Ground state of 8 particles with the logarithmic repulsion −ln r on a spherical cap

8 identical classical particles lie on the part z ≥ −1/2 of the sphere ρ² + z² = 1 (ρ is the distance from the z axis). Each of the 28 pairs adds v = −ln r, with r the straight-line distance. Enclose the lowest energy E₀ over all configurations.

Bounds, including the cost of any other n, are rounded outwards (lower ones down, upper ones up). Gaps come from the printed bounds, and shares of the gap are rounded so that they add up.

The tangent in r² at r = 1.51 gives v ≥ 0.08789 − 0.21929r² (rounded outwards). All points lie in a ball of squared radius 1, so Σ_pairs r² ≤ 64, and E₀ ≥ −11.58. A regular 8-gon at ρ = 1 has the distances 0.765, 1.414, 1.848, 2. Unrounded, they give v = 0.2674, −0.3466, −0.6140, −0.6931, so E₀ ≤ −8.31.

The best of 600 numerical descents (point group C4v), with its particles grouped by place on the meridian, and with distances and energies from the unrounded positions:
particles | ρ | z | azimuths φ (°) | nearest r | Σv within
4 | 0.827 | 0.562 | 0 90 180 270 | 1.17 | −1.63633
4 | 0.866 | −0.5 | 45 135 225 315 | 1.225 | −1.90954
Pairs between rows add −6.84380. The total, verified and rounded up, gives E₀ ≤ −10.38967.

Let K(x, x′) = Σ_m K_m(s, s′) cos m(φ − φ′), s being the place on the meridian. If each K_m is a positive semidefinite form in a few functions of s, then Σ_ij K, with i = j included, is a sum of squares. Subtracting it and sharing the one-body terms among the pairs gives E₀ ≥ 28 min [v − 2K(x, x′) + W(x) + W(x′)] with W = −K(x, x)/7. With functions adapted to the trial configuration above, a semidefinite program picks K at sampled positions, and the minimum is then bounded rigorously on small cells that cover all positions. Its dual, the relaxed optimum, is a pair distribution that no configuration need have. The table gives its (uncertified) particle count and mean z in zones cut midway between the rows above. Gaps are relative to 8a|v′(a)| = 8.00, with a = 1.20 the median nearest distance.
functions for m = 0, 1, … | relaxed optimum | lower bound | gap | seconds
3 1 1 | 2.53 at 0.85, 5.47 at −0.46 | −11.68 | 16% | 5.9
4 2 1 1 | 3.41 at 0.65, 4.59 at −0.5 | −10.663 | 3.4% | 4.2
5 3 3 2 1 | 3.77 at 0.6, 4.23 at −0.5 | −10.4014 | 0.15% | 4.7
7 5 4 4 3 2 1 | 3.8 at 0.59, 4.2 at −0.5 | −10.39741 | 0.097% | 5.5
9 7 7 6 5 4 4 3 2 1 | 3.83 at 0.59, 4.17 at −0.5 | −10.39522 | 0.069% | 5.1

A harmonic costs nothing on a thin ring where its own sum vanishes. On the trial's first row of 4, the unrounded angles give Σ_ij cos m(φ − φ′) = 0, 0, 0, 16, 0, 0, 0, 16, 0 for m = 1 to 9. Of the best kernel's gap of 0.00555 (with shares from unrounded values), 66% is the trial's Σ_ij K, led by m = 0 (56%) and m = 4 (10%). Passing from sampled positions to whole cells loses 10%, and the rest is pairs above the minimum.

The number n of particles with z > cos(23π/48) ≈ 0.065 is 4 in the trial and 3.83 in the best kernel's relaxed optimum. Once n is fixed, pairs with two, one or no particles there can have separate minima. For n = 4 a new kernel gives 6 × (−0.36204393) + 16 × (−0.37086174) + 6 × (−0.38070171) ≥ −10.39027. One more kernel is made for n = 0 to 3 together and one for n = 5 to 8 together (26 s in all), and each n takes the best bound from any kernel, the earlier ones included:
n | E, at least
0 to 1 | −10.29843
2 | −10.32179
3 | −10.36377
4 | −10.39027
5 | −10.27869
6 | −10.12152
7 to 8 | −9.99010
Every ground state thus has n = 4, and any other n costs at least 0.025 more. In all, −10.39027 ≤ E₀ ≤ −10.38967, a gap of 0.0075% against the tangent's 15%.